8 particles with the Coulomb repulsion 1/r in a periodic 3D cell

8 identical classical particles lie in a periodic cell of volume 8, which is the primitive cell of an fcc lattice. They and their images interact by v(r) = 1/r, in a uniform neutralizing background. Enclose e₀, the least value of the energy per particle e.

Bounds, including those on the frustration, are rounded outwards (lower ones down, upper ones up). Gaps come from the printed bounds.

The edges are 2.245, 2.245, 2.245, and the wave exp(2πik·x) with indices (n₁ n₂ n₃) has k² = q/10.079, where q = 3n₁² + 3n₂² + 3n₃² − 2n₁n₂ − 2n₁n₃ − 2n₂n₃. Take Ewald's split v = s + w with s = erfc(√π r)/r, and let a hat denote the Fourier transform. Then e = b + ½ Σ s(r) + ½ Σ m ŵ(k). The first sum is over a particle's partners and images, averaged over particles, and the second over k ≠ 0, with m = |Σ exp(2πik·x)|²/64. The constant is b = [−ŝ(0) − w(0)]/2 = −1.5. Both sums are nonnegative, and a particle's own images give 4.90×10⁻⁸, so e₀ ≥ −1.5000.

A Bravais lattice fits if its reciprocal basis has integer indices with determinant ±8. The best found are:
basis | q | first three r (partners) | ½ Σ s | ½ Σ m ŵ | e, at most
(2 0 0) (0 2 0) (0 0 2) | 12, 12, 12 | 1.122 (12), 1.587 (6), 1.944 (24) | 0.0263252 | 0.0295338 | −1.4441410
(1 0 2) (1 2 2) (2 0 0) | 11, 11, 12 | 0.972 (2), 1.122 (6), 1.255 (4) | 0.03129 | 0.03396 | −1.43475
(1 0 2) (1 2 0) (1 −1 −1) | 11, 11, 11 | 0.972 (2), 1.087 (4), 1.122 (2) | 0.0330 | 0.0360 | −1.4310
(1 0 −1) (0 2 0) (2 2 2) | 8, 12, 12 | 0.972 (4), 1.122 (4), 1.485 (8) | 0.03990 | 0.04862 | −1.4114
None of 304 numerical descents beats the first.

Following Delsarte and Yudin, move a function g(x) = Σ g_k cos(2πk·x)/8 from the first sum to the second. Both stay nonnegative if g lies below s summed over images and g_k ≥ −ŵ(k), and the bound rises by [g₀ − g(0)]/2. Linear programs find g, and Taylor bounds on boxes prove the inequality. Gaps are relative to the 0.0559 between b and the upper bound. Unused waves have g_k = 0, so their ½ Σ m ŵ is dropped, which is listed for the best trial on the same scale. The relaxed (dual) optimum can give an unused wave an impossible m ≤ −0.002, and the first with k² < 5.5 is named.
q up to | waves | lower bound | gap | dropped | violated | seconds
3 | 8 | −1.4950 | 91% | 53% | m(1 1 0) = −0.50 | 0.08
4 | 14 | −1.4773 | 59% | 53% | m(2 1 1) = −0.14 | 0.09
12 | 58 | −1.44831 | 7.5% | 7.4% | – | 0.05
24 | 136 | −1.4441702 | 0.052% | under 0.1% | – | 0.07 (second of two passes)
36 | 258 | −1.4441422 | 0.0021% | under 0.1% | – | 0.08 (second of two passes)
So −1.4441422 ≤ e₀ ≤ −1.4441410. The smallest gaps also reflect the solver's tolerance, which tightens from row to row.

Some waves of the best certificate, with m averaged over those related by symmetry (uncertified; 0 means zero within the solvers' tolerance):
indices | number | q | k | ŵ | ŵ + g_k | m, relaxed | m, trial
(1 1 1) | 8 | 3 | 0.546 | 0.420 | 0.451 | 0 | 0
(1 1 0) | 6 | 4 | 0.630 | 0.231 | 0.243 | 0 | 0
(2 1 1) | 12 | 8 | 0.891 | 0.0331 | 0.0209 | 0 | 0
(2 2 1) | 24 | 11 | 1.045 | 0.00946 | 1.2×10⁻⁵ | 0 | 0
(2 2 2) | 8 | 12 | 1.091 | 0.00635 | 0 | 1 | 1
(2 2 0) | 6 | 16 | 1.260 | 0.00137 | 0 | 1 | 1
(3 2 2) | 24 | 19 | 1.373 | 0.000453 | 1.3×10⁻⁵ | 0 | 0
(3 2 1) | 24 | 20 | 1.409 | 0.000315 | 0.00096 | 0 | 0
(3 3 2) | 24 | 24 | 1.543 | 7.54×10⁻⁵ | 0.00047 | 0 | 0

The infinite bcc crystal has e = −1.44423075. This cell provably frustrates it, by between 8.85×10⁻⁵ and 8.98×10⁻⁵ per particle.